The order of the low levels of Li₃⁷⁺ (equilateral triangle, R = 1.5 bohr)

Two electrons move in the continuum around fixed nuclei: Li(1), Li(2) and Li(3) form an equilateral triangle of side R, where R = 1.5. In atomic units Ĥ = h₁ + h₂ + 1/r₁₂, with h = −∇²/2 − 3/r_Li(1) − 3/r_Li(2) − 3/r_Li(3). Energies omit the nuclear repulsion, 3·9/1.5 = 18. The point group is D3h, with Li(1) at (0.87, 0, 0), Li(2) at (−0.43, 0.75, 0) and Li(3) at (−0.43, −0.75, 0). Levels are numbered 1¹A₁′, 2¹A₁′, … in each sector. How much of their order can be proved?

Bounds are rounded outwards (lower ones down, upper ones up). Gaps come from the printed numbers.

The states of h below −1.96 are counted by the eigenvalues above 1 of its Birman–Schwinger kernel. Expanding that in 1950 Sturmians, with a bound on the rest, shows that eigenvalue number 29 is at most 0.969, so there are only 28: 6×a₁′ + 6×e′ + 3×a₂″ + 3×e″ + a₂′. Gaussian orbitals |i⟩ approximate those, and 3×a₁′ + a₂′ + 3×e′ + e″ more allow for correlation. Bounds on their residuals prove h ≥ Σ eᵢ|i⟩⟨i| − 1.96(1 − P), where P projects on all 40. These are the main ones used below, with their radius about the centre of charge and their e:

orbital | √⟨r²⟩ | e
1a₁′ | 0.894 | −9.164
1e′ | 1.00 | −8.196
1a₂″ | 1.22 | −5.097
2a₁′ | 1.23 | −4.605
2e′ | 1.4 | −4.480
3a₁′ | 1.7 | −3.991
1e″ | 1.6 | −3.737
3e′ | 2.0 | −3.468

Without repulsion a configuration has its bare energy, the sum of its e. A state with an electron outside P is only known to lie above −9.164 − 1.96 = −11.124, a ceiling on every bound from these orbitals. Bazley's projection restores part of the repulsion: by Cauchy–Schwarz, 1/r₁₂ is at least the operator that is (Q r₁₂ Q)⁻¹ on a set Q of configurations and 0 elsewhere, so that replacement lowers every level. Here Q holds all 1600 products, and the true Ĥ in the same space gives upper bounds (30 s). Each gap is relative to the level's distance below the one-electron ion at −9.162.

level | leading configuration (uncertified) | its bare energy | lower | upper | gap
1¹A₁′ | (1a₁′)² 95% | −9.164 − 9.164 = −18.328 | −17.346 | −17.315 | 0.38%
1³E′ | 1a₁′ 1e′ over 99% | −9.164 − 8.196 = −17.360 | −16.647 | −16.638 | 0.12%
1¹E′ | 1a₁′ 1e′ 74% | −9.164 − 8.196 = −17.360 | −16.255 | −16.217 | 0.54%
1³A₂′ | (1e′)² over 99% | −8.196 − 8.196 = −16.392 | −15.712 | −15.702 | 0.15%
2¹E′ | (1e′)² 73% | −8.196 − 8.196 = −16.392 | −15.175 | −15.042 | 2.3%
2¹A₁′ | (1e′)² 92% | −8.196 − 8.196 = −16.392 | −14.985 | −14.845 | 2.5%
1³A₂″ | 1a₁′ 1a₂″ 99% | −9.164 − 5.097 = −14.261 | −13.537 | −13.510 | 0.62%
1¹A₂″ | 1a₁′ 1a₂″ 97% | −9.164 − 5.097 = −14.261 | −13.441 | −13.380 | 1.4%
1³A₁′ | 1a₁′ 2a₁′ 96% | −9.164 − 4.605 = −13.769 | −12.994 | −12.971 | 0.60%
2³E′ | 1a₁′ 2e′ 97% | −9.164 − 4.480 = −13.644 | −12.936 | −12.920 | 0.43%
3¹E′ | 1a₁′ 2e′ 93% | −9.164 − 4.480 = −13.644 | −12.871 | −12.836 | 0.95%
3¹A₁′ | 1a₁′ 2a₁′ 89% | −9.164 − 4.605 = −13.769 | −12.838 | −12.769 | 1.9%
1¹E″ | 1e′ 1a₂″ 83% | −8.196 − 5.097 = −13.293 | −12.593 | −12.568 | 0.73%
1³E″ | 1e′ 1a₂″ 93% | −8.196 − 5.097 = −13.293 | −12.584 | −12.560 | 0.71%
2³A₁′ | 1a₁′ 3a₁′ 95% | −9.164 − 3.991 = −13.155 | −12.557 | −12.543 | 0.41%
4¹A₁′ | 1a₁′ 3a₁′ 87% | −9.164 − 3.991 = −13.155 | −12.516 | −12.490 | 0.78%
2³E″ | 1a₁′ 1e″ 92% | −9.164 − 3.737 = −12.901 | −12.250 | −12.221 | 0.95%
2¹E″ | 1a₁′ 1e″ 81% | −9.164 − 3.737 = −12.901 | −12.192 | −12.135 | 1.9%
4¹E′ | 1a₁′ 3e′ 72% | −9.164 − 3.468 = −12.632 | −12.125 | −12.107 | 0.61%
3³E′ | 1a₁′ 3e′ 78% | −9.164 − 3.468 = −12.632 | −12.120 | −12.107 | 0.44%
3³A₁′ | 1e′ 2e′ 95% | −8.196 − 4.480 = −12.676 | −12.098 | −12.087 | 0.38%
4³E′ | 1e′ 2a₁′ 76% | −8.196 − 4.605 = −12.801 | −12.013 | −11.991 | 0.78%

The same calculation puts every other level at −11.978 or above, so exactly 5·1 + 6·2 + 5·3 + 6·6 = 68 states lie lower, counting each level's spin and spatial degeneracy. The proved order is 1¹A₁′ < 1³E′ < 1¹E′ < 1³A₂′ < 2¹E′ < 2¹A₁′ < 1³A₂″ < 1¹A₂″ < 1³A₁′ < 2³E′ < {3¹E′, 3¹A₁′} < {1¹E″, 1³E″} < 2³A₁′ < 4¹A₁′ < 2³E″ < 2¹E″ < {4¹E′, 3³E′} < 3³A₁′ < 4³E′, with overlapping enclosures in braces. Repulsion puts 3³E′ below 4³E′, although 1a₁′ 3e′ starts 0.169 above 1e′ 2a₁′.

Separate Temple–Lehmann bounds with correlated Gaussians narrow 1¹A₁′ to [−17.3176451, −17.3176014], 1³E′ to [−16.6386084, −16.6385490] and 1¹E′ to [−16.220583, −16.220270].

Where one configuration makes up at least half of both a triplet and a singlet of the same symmetry, the best of these enclosures test Hund's rule. The means are those of the pure configuration in each spin:

configuration | levels | ⟨r₁₂⟩ | ⟨1/r₁₂⟩ | singlet − triplet | lower level
1a₁′ 1e′ | 1³E′, 1¹E′ | 1.50, 0.960 | 0.728, 1.50 | [0.4179660, 0.4183384] | triplet
1a₁′ 1a₂″ | 1³A₂″, 1¹A₂″ | 1.49, 1.34 | 0.772, 0.937 | [0.069, 0.157] | triplet
1a₁′ 2a₁′ | 1³A₁′, 3¹A₁′ | 1.42, 1.34 | 0.836, 1.09 | [0.133, 0.225] | triplet
1a₁′ 2e′ | 2³E′, 3¹E′ | 1.55, 1.49 | 0.758, 0.892 | [0.049, 0.100] | triplet
1e′ 1a₂″ | 1³E″, 1¹E″ | 1.49, 1.48 | 0.773, 0.837 | [−0.033, 0.016] | undecided
1a₁′ 3a₁′ | 2³A₁′, 4¹A₁′ | 1.82, 1.80 | 0.632, 0.708 | [0.027, 0.067] | triplet
1a₁′ 1e″ | 2³E″, 2¹E″ | 1.71, 1.69 | 0.685, 0.746 | [0.029, 0.115] | triplet
1a₁′ 3e′ | 3³E′, 4¹E′ | 2.07, 2.06 | 0.576, 0.639 | [−0.018, 0.013] | undecided